14 spins with all-to-all anisotropic exchange: bounds from sums of squares

14 spins ½ in a fully symmetric state have antiferromagnetic couplings along x and antiferromagnetic ones along y, in a field (3, 0, 15). On the 15 states of S = 7, with [S_x, S_y] = iS_z,
H = 2 S_x² + S_y² − 3 S_x − 15 S_z.
Bound the lowest eigenvalue E.

Bounds are rounded outwards (lower ones down, upper ones up). Gaps and percentages come from the printed numbers, unless stated otherwise.

A coherent state along the unit vector n has ⟨S_x²⟩ = 45.5 n_x² + 3.5, so ⟨H⟩ = 91 n_x² + 45.5 n_y² − 21 n_x − 105 n_z + 10.5. At n = (0.07, 0, √0.9951), E ≤ −95.266. At the unrounded minimum the curvatures of ⟨H⟩/S are 28.04 and 40.90, so harmonic fluctuations would lower its −95.2679 by (√40.90 − √28.04)²/4, to −95.5704 (uncertified). With m the projection on the unrounded best n, the states m = 6 and 5 lie 34.5 and 66.0 above m = 7, and |⟨7|H|5⟩| ≈ 4.72. Mixing m ≥ 5 gives E ≤ −95.6037, m ≥ 3 gives E ≤ −95.6079 and m ≥ −1 gives E ≤ −95.6080.

Berezin–Lieb. H is an integral over coherent-state projectors, which resolve the identity, of a function found by S_x → 8 n_x and S_x² → 8·8.5 n_x² − 4. So E is at least that function's minimum on the sphere. The function is 136 n_x² + 68 n_y² − 24 n_x − 120 n_z − 12. Adding 59.84 (n² − 1) and completing squares, E ≥ −12 − 59.84 − 12²/195.84 − 60²/59.84 ≥ −132.736.

Real squares. Adding 1 times the Casimir S_x² + S_y² + S_z² = 56 gives H + 56 = 3 S_x² + 2 S_y² + S_z² − 3 S_x − 15 S_z. Completing each square, E ≥ −56 − 1.5²/3 − 7.5² ≥ −113.000. Equality would need the sharp values S_x = 0.5, S_y = 0 and S_z = 7.5, against ΔS_x ΔS_y ≥ |⟨S_z⟩|/2 = 3.75.

Complex squares are positive too, and bring in the commutators:
A = 2.907 S_x + 2.3525 iS_y − 1.47325, A†A = 8.450649 S_x² + 5.53425625 S_y² − 8.5654755 S_x − 6.8387175 S_z + 2.1704655625,
B = 0.907 S_z − 0.0535 iS_y − 6.32375, B†B = 0.00286225 S_y² + 0.822649 S_z² − 0.0485245 S_x − 11.4712825 S_z + 39.9898140625.
With 0.907 times the Casimir,
H + 50.792 = 2.907 S_x² + 1.907 S_y² + 0.907 S_z² − 3 S_x − 15 S_z = A†A/2.907 + B†B/0.907 + r S_y² − 1.47325²/2.907 − 6.32375²/0.907,
where r = 1.907 − 2.3525²/2.907 − 0.0535²/0.907 ≈ 7.5×10⁻⁵ > 0. So E ≥ −50.792 − 1.47325²/2.907 − 6.32375²/0.907 ≥ −95.629.

Diagonalization gives E ≤ −95.608041, which is about 0.340 below the best coherent state's −95.2679. Gaps are shares of that 0.340. The ground state's unrounded moments give ⟨A†A/2.907⟩ ≈ 0.0013, ⟨B†B/0.907⟩ ≈ 0.019 and ⟨r S_y²⟩ ≈ 0.00032. The harmonic estimate is too high by 11%. The best sums of squares of polynomials of degree d in the spin give these bounds, beside the (uncertified) moments of their dual solutions. Each row has its own certificate, which isn't printed, so d = 1 can beat the rounded squares above.
d | operators | E ≥ | gap | ⟨S_x²⟩ | ⟨S_y²⟩ | ⟨S_z²⟩ | ⟨S_x⟩ | ⟨S_z⟩ | time
1 | 4 | −95.628512 | 6.0% | 3.08 | 4.31 | 48.62 | 0.51 | 6.97 | 20 ms
2 | 9 | −95.608042 | 0.00029% | 3.11 | 4.26 | 48.63 | 0.51 | 6.97 | 70 ms
exact | – | −95.608042 | – | 3.11 | 4.26 | 48.63 | 0.51 | 6.97 | –

For other spins, with the linear terms multiplied by S/7, the energy, that scale and each method's gap are below. The row S = 7 uses the figures above, and the others unrounded ones.
S | E ≤ | scale | Berezin–Lieb | real squares | d = 1 | d = 2
7/2 | −21.373 | 0.172 | 11238% | 4995% | 12% | ≤0.01%
7 | −95.608 | 0.340 | 10920% | 5115% | 6.0% | 0.00029%
14 | −402.675 | 0.677 | 10745% | 5173% | 3.0% | ≤0.01%
28 | −1651.204 | 1.35 | 10657% | 5203% | 1.5% | ≤0.01%